Two-mode Dicke model of 50 + 50 qubits with a direct dipole coupling

Qubits with Pauli matrices X, Y, Z form groups of N = 50 and 50, and Σₛ sums over group s. They couple to two untruncated modes through q = a + a†, q′ = b + b† and yₛ = ΣₛXᵢ/√Nₛ. In units of a's quantum,
H = a†a + 2.25b†b + 0.125Σ₁Zᵢ + 0.5Σ₂Zᵢ + 0.3qy₁ + 0.6qy₂ + 0.3q′y₂ + 0.5y₁y₂.
Enclose the ground energy E over all spin sectors, and ⟨q²⟩.

Bounds are rounded outwards (lower ones down, upper ones up), and product states' energies are rounded up. Gaps come from the printed numbers.

With |A|² = A†A, a†a = |a − a†|²/4 + q²/4 − 1/2, so the commuting coordinates x = (q, q′, y₁, y₂) have the potential xᵀKx/4, with K = [1, 0, 0.6, 1.2; 0, 2.25, 0, 0.6; 0.6, 0, 0, 1; 1.2, 0.6, 1, 0]. The qubits' splittings are Δ = 0.25, 1. If each group were an oscillator (Holstein–Primakoff), the squared frequencies would be the eigenvalues of diag(1, 2.25, 0.25, 1)(K + diag(0, 0, 0.25, 1)), so z⁴ − 7.125z³ + 8.97640625z² + 4.1840625z − 0.01569375 = 0 and z ≈ −0.362, 0.00372, 2.21, 5.27. A negative root means that ⟨X⟩ = 0 is unstable at large N, so there is no estimate. A product state with ⟨X⟩ = 0.915, −0.851, and each mode in its best Gaussian state, gives E ≤ −39.3529. Ritz's method on 19968 permutation-symmetric states about it gives E ≤ −39.4079, a gain of C ≈ 0.0550.

From below, subtract |A|²/4 for one operator A on each mode and each qubit, as if the ground state were a Gaussian in x.
For a: A = (a − a†) + 0.931q − 0.01q′ + 0.379y₁ + 0.921y₂. Its commutator leaves (0.931 − 1)/2 = −0.0345.
For b: A = 1.5(b − b†) − 0.015q + 1.496q′ − 0.037y₁ + 0.35y₂. Its commutator leaves (2.244 − 2.25)/2 = −0.003.
For a qubit of group 1: A = −icY + 0.788(X − y₁/√50) + (0.05q − 0.003q′ + 0.189y₁ + 0.228y₂)/√50. Its own X has the weight 0.788 + (0.189 − 0.788)/50 = 0.77602, so c = 0.25/0.77602 ≈ 0.32216 makes the commutator supply 0.125Z. In the sum over the group, Σ(X − y/√N)² = N − y² and its cross terms cancel, so the group costs 50(c² + 0.788²)/4 ≤ 9.0592.
For a qubit of group 2: A = −icY + 1.38(X − y₂/√50) + (0.357q + 0.09q′ + 0.661y₁ + 0.937y₂)/√50. Its own X has the weight 1.38 + (0.937 − 1.38)/50 = 1.37114, so c = 1/1.37114 ≈ 0.72932, and the cost is 50(c² + 1.38²)/4 ≤ 30.4539.
Let W's rows be the linear forms in x that end each A. What is left of K is
K + diag(0, 0, 0.788², 1.38²) − WᵀW = [0.003065, −0.00023, 0.001169, 0.00189; −0.00023, 0.003775, 0.000219, 0.001964; 0.001169, 0.000219, 0.003292, 0.001442; 0.00189, 0.001964, 0.001442, 0.003706].
That is positive semidefinite, with the nonzero pivots 0.0031, 0.0038, 0.0028, 0.0013, so E ≥ −0.0345 − 0.003 − 9.0592 − 30.4539 = −39.5506.

With more digits, and with parts of W left out:
restriction | lower bound | gap/C | time
no x in the modes' A (adiabatic) | −41.006 | 29 | 20 ms
W diagonal | −41.081 | 30 | 20 ms
no q or q′ in the qubits' A | −39.561 | 2.8 | 20 ms
no y in the modes' A | −40.175 | 14 | 20 ms
no restriction | −39.5132 | 1.9 | 20 ms

Re-optimized squares give H + 0.05q² ≥ −39.0133 and H − 0.05q² ≥ −40.3556. Subtracting E ≤ −39.4079 and dividing shows 7.892 ≤ ⟨q²⟩ ≤ 18.954 in the ground state, where a's vacuum has 1.

With one thing changed, and C taken afresh in each row:
change | product state's ⟨X⟩ | its energy | oscillator estimate | E | gap/C
mode–qubit couplings × 0.25 | 0.939, −0.695 | −36.557 | unstable | [−36.607, −36.570] | 2.8
× 0.5 | 0.939, −0.728 | −36.944 | unstable | [−37.018, −36.972] | 1.6
× 0.75 | 0.934, −0.784 | −37.767 | unstable | [−37.879, −37.812] | 1.5
× 1.5 | 0.984, 0.972 | −74.131 | unstable | [−74.216, −74.145] | 5.1
× 2 | 0.997, 0.993 | −146.7436 | unstable | [−146.7827, −146.7477] | 8.5
each N × 4 | 0.915, −0.851 | −157.411 | unstable | [−157.571, −157.466] | 1.9
each N × 20 | 0.915, −0.851 | −787.058 | unstable | [−787.218, −787.112] | 2.0